Infinite repulsion and resonating singlets on a graph of five sites and seven bonds

N electrons, at most one to a site, have the one-particle Hamiltonian T for each spin. Enclose the lowest eigenvalue E₀ for
  (a) T = (−2c₁†c₂ − 2c₁†c₃ − c₁†c₄ − 2c₁†c₅ − 4c₂†c₃ − 2c₂†c₄ − 2c₃†c₄ + h.c.) − 8c₁†c₁ − 6c₂†c₂ − 6c₃†c₃; N = 4
  (b) T = (−2c₁†c₂ − 4c₁†c₃ − 2c₁†c₄ − 2c₁†c₅ − 2c₂†c₃ − c₂†c₄ − 2c₃†c₄ + h.c.) − 14c₁†c₁ − 6c₃†c₃; N = 4
  (c) T = (−c₁†c₂ − c₁†c₃ − c₁†c₄ − c₁†c₅ − c₂†c₃ − c₂†c₄ − c₃†c₄ + h.c.) − 2c₁†c₁ + c₃†c₃ + c₅†c₅; N = 4
  (d) T = (−4c₁†c₂ − 4c₁†c₃ − 2c₁†c₄ − 2c₁†c₅ − 4c₂†c₃ − 2c₂†c₄ − 2c₃†c₄ + h.c.) − 14c₁†c₁ − 6c₂†c₂ − 7c₃†c₃ − c₄†c₄; N = 4

Bounds are rounded outwards (lower ones down, upper ones up). Percentages come from the rounded numbers as printed.

(a) Let P remove double occupancy, so that the Hamiltonian is H = PTP, summed over spins. For b = Σ vᵢcᵢ, the positive operator bPb†, summed over spins, acts as 2Σ vᵢ²(1 − nᵢ) minus the cross terms of b†b (Brandt and Giesekus). With b = c₁ + 2c₂ + 2c₃ + c₄, 2c₁ + c₅, the vᵢ² add to (5, 4, 4, 1, 1), and
  H = Σ bPb† − 30 + 2n₁ + 2n₂ + 2n₃ + 2n₄ + 2n₅.
Filling the four sites with the smallest coefficients gives E₀ ≥ −30 + 8 = −22.

Apply every b† of both spins to the vacuum, and then P. Each Pb† annihilates the result, since Pb†P = Pb† and b†² = 0. Up to a common factor, each b†↑b†↓ places one singlet (i,j) = (c†ᵢ↑c†ⱼ↓ + c†ⱼ↑c†ᵢ↓)/√2 with amplitude vᵢvⱼ. Two coverings of the same sites form loops together, and overlap by (−½)^(N/2 − loops). Each row collects the coverings with the same empty sites:
empty sites | state | squared norm
2 | 4(1,5)(3,4) | 16
3 | 4(1,5)(2,4) | 16
4 | 8(1,5)(2,3) | 64
This state is not zero, the squares vanish on it, and it leaves only the costliest sites empty. The bounds meet, so E₀ = −22.

(b) With b = 2c₁ + c₂ + 2c₃ + c₄, 2c₁ + c₅, the vᵢ² add to (8, 1, 4, 1, 1), and
  H = Σ bPb† − 30 + 2n₁ + 2n₂ + 2n₃ + 2n₄ + 2n₅.
Filling the four sites with the smallest coefficients gives E₀ ≥ −30 + 8 = −22.

The projected product has the parts
empty sites | state | squared norm
2 | 4(1,5)(3,4) | 16
3 | 2(1,5)(2,4) | 4
4 | 4(1,5)(2,3) | 16
This state is not zero, the squares vanish on it, and it leaves only the costliest sites empty. The bounds meet, so E₀ = −22.

(c) With b = c₁ + c₂ + c₃ + c₄, c₁ + c₅, the vᵢ² add to (2, 1, 1, 1, 1), and
  H = Σ bPb† − 12 + 2n₁ + 2n₂ + 3n₃ + 2n₄ + 3n₅.
Filling the four sites with the smallest coefficients gives E₀ ≥ −12 + 9 = −3.

The projected product has the parts
empty sites | state | squared norm
2 | (1,5)(3,4) | 1
3 | (1,5)(2,4) | 1
4 | (1,5)(2,3) | 1
The squares vanish on this state. Its energy is the rest of H with every nᵢ = 1, less the empty sites' coefficients averaged by these norms: ⟨H⟩ = 0 − (2·2 + 3)/3 = −7/3 ≤ −2.3333.

Hence −3 ≤ E₀ ≤ −2.3333, a gap of 50% of the trial energy's depth below the best single configuration (at −1). Numerically (uncertified) E₀ ≈ −2.4339, so the lower bound has 85% of the slack.

(d) With b = 2c₁ + 2c₂ + 2c₃ + c₄, 2c₁ + c₅, the vᵢ² add to (8, 4, 4, 1, 1), and
  H = Σ bPb† − 36 + 2n₁ + 2n₂ + n₃ + n₄ + 2n₅.
Filling the four sites with the smallest coefficients gives E₀ ≥ −36 + 6 = −30.

The projected product has the parts
empty sites | state | squared norm
2 | 4(1,5)(3,4) | 16
3 | 4(1,5)(2,4) | 16
4 | 8(1,5)(2,3) | 64
So ⟨H⟩ = −28 − (16·2 + 80)/96 = −175/6 ≤ −29.1666.

Hence −30 ≤ E₀ ≤ −29.1666, a gap of 71% of the trial energy's depth below the best single configuration (at −28). Numerically E₀ ≈ −29.1936, so the lower bound has 97% of the slack.